Two equal rooms joined by two doors

The hard box 0 < x < 10, 0 < y < 10 has a thin hard wall at x = 5, open for 2 < y < 3 and 5 < y < 8. Bound the lowest levels of the continuum −∇².

Bounds, including those on the lowest level's shift, are rounded outwards (lower ones down, upper ones up). Gaps and the shift come from the printed numbers.

Without the wall, the first levels are π²/50 = 0.1974 and π²/20 = 0.4935. With the doors shut, the first is π²/20 = 0.4935. At energy E, the mode sin qy with q = mπ/10 has κ = √(q² − E), and with unit value at the wall and zero at both ends, its slope drops there by D = 2κ coth 5κ.

Weinstein's method lowers the levels by relaxing ψ = 0 on the wall to the single condition ∫gψ dy = 0. Take g = 1 on (0, 1.75), 4 on (1.75, 2), 4 on (3, 3.25), 3 on (3.25, 4.75), 12 on (4.75, 5), 11 on (8, 8.25) and 2 on (8.25, 10), so that G = ∫g sin qy dy = [1 + 3 cos(7q/4) − 4 cos(2q) + 4 cos(3q) − cos(13q/4) + 9 cos(19q/4) − 12 cos(5q) + 11 cos(8q) − 9 cos(33q/4) − 2 cos(10q)]/q. At E = 0.383:

m | κ | D | G | G²/D ≤
1 | 0.5332i | −2.0706 | 11.5585 | −64.52
2 | 0.10855 | 0.4385 | 1.222 | 3.41
3 | 0.7108 | 1.424 | 1.8944 | 2.53
4 | 1.09368 | 2.1874 | −7.3412 | 24.64
5 | 1.4437 | 2.887 | 6.350 | 13.97
6 | 1.7805 | 3.561 | 2.914 | 2.39
7 | 2.110 | 4.220 | −1.381 | 0.46
8 | 2.436 | 4.872 | −0.062 | 0.01
9 | 2.759 | 5.518 | −0.661 | 0.08
10 | 3.080 | 6.160 | 1.305 | 0.28

The later terms add at most 15.93, for a total of at most −0.82. A negative total means that the constraint removes the one level below E, so λ₁ ≥ 0.383. From above, let ψ solve −∇²ψ = Eψ in each room. Across the doors it is piecewise linear, with 0 at the ends and 1 at 2.5, 5 at 5.5, 6 at 6.5 and 4 at 7.5. Its transform is F = [−2 sin(2q) + 4 sin(5q/2) − 2 sin(3q) − 10 sin(5q) + 9 sin(11q/2) + 3 sin(13q/2) + 6 sin(15q/2) − 8 sin(8q)]/q². At E = 0.4:

m | κ | D | F | F²D ≤
1 | 0.548912i | −2.6182 | 11.5242 | −347.7
2 | 0.07222i | 0.3825 | −8.622 | 28.5
3 | 0.6988 | 1.400 | −1.740 | 4.3
4 | 1.086 | 2.172 | 8.135 | 143.8
5 | 1.438 | 2.876 | −4.3886 | 55.4
6 | 1.7757 | 3.551 | −2.409 | 20.7
7 | 2.106 | 4.212 | 2.212 | 20.7
8 | 2.4324 | 4.865 | −0.129 | 0.1
9 | 2.756 | 5.512 | 0.172 | 0.2
10 | 3.0773 | 6.155 | −0.811 | 4.1

The later terms add at most 68.6, for a total of at most −1.3. This has the sign of ∫|∇ψ|² − Eψ², so λ₁ ≤ 0.4. With several functions of each kind the sums become matrices, whose negative eigenvalues count the levels. The first row below starts afresh, with a constant g on each piece of wall and a single hat function in each door, and later rows subdivide these, most finely near the wall's tips. Levels that the first row already fixes to within 0.05% are left out.

functions g, ψ | λ₁ | λ₃ | λ₅ | λ₁'s gap/shift | time
3, 2 | 0.362 to 0.417 | 0.664 to 0.731 | 1.16 to 1.27 | 54% | 90 ms
14, 8 | 0.3876 to 0.3957 | 0.7086 to 0.7164 | 1.220 to 1.234 | 7.9% | 0.2 s
24, 18 | 0.3903 to 0.3925 | 0.7113 to 0.7134 | 1.224 to 1.229 | 2.2% | 0.2 s
48, 40 | 0.39123 to 0.39142 | 0.7121 to 0.7124 | 1.226 to 1.227 | 0.19% | 0.5 s

The shift of λ₁ from the shut room is 0.1020 to 0.1023, and the table divides by the first. This shift is also the splitting from the lowest odd state, since that ignores the doors.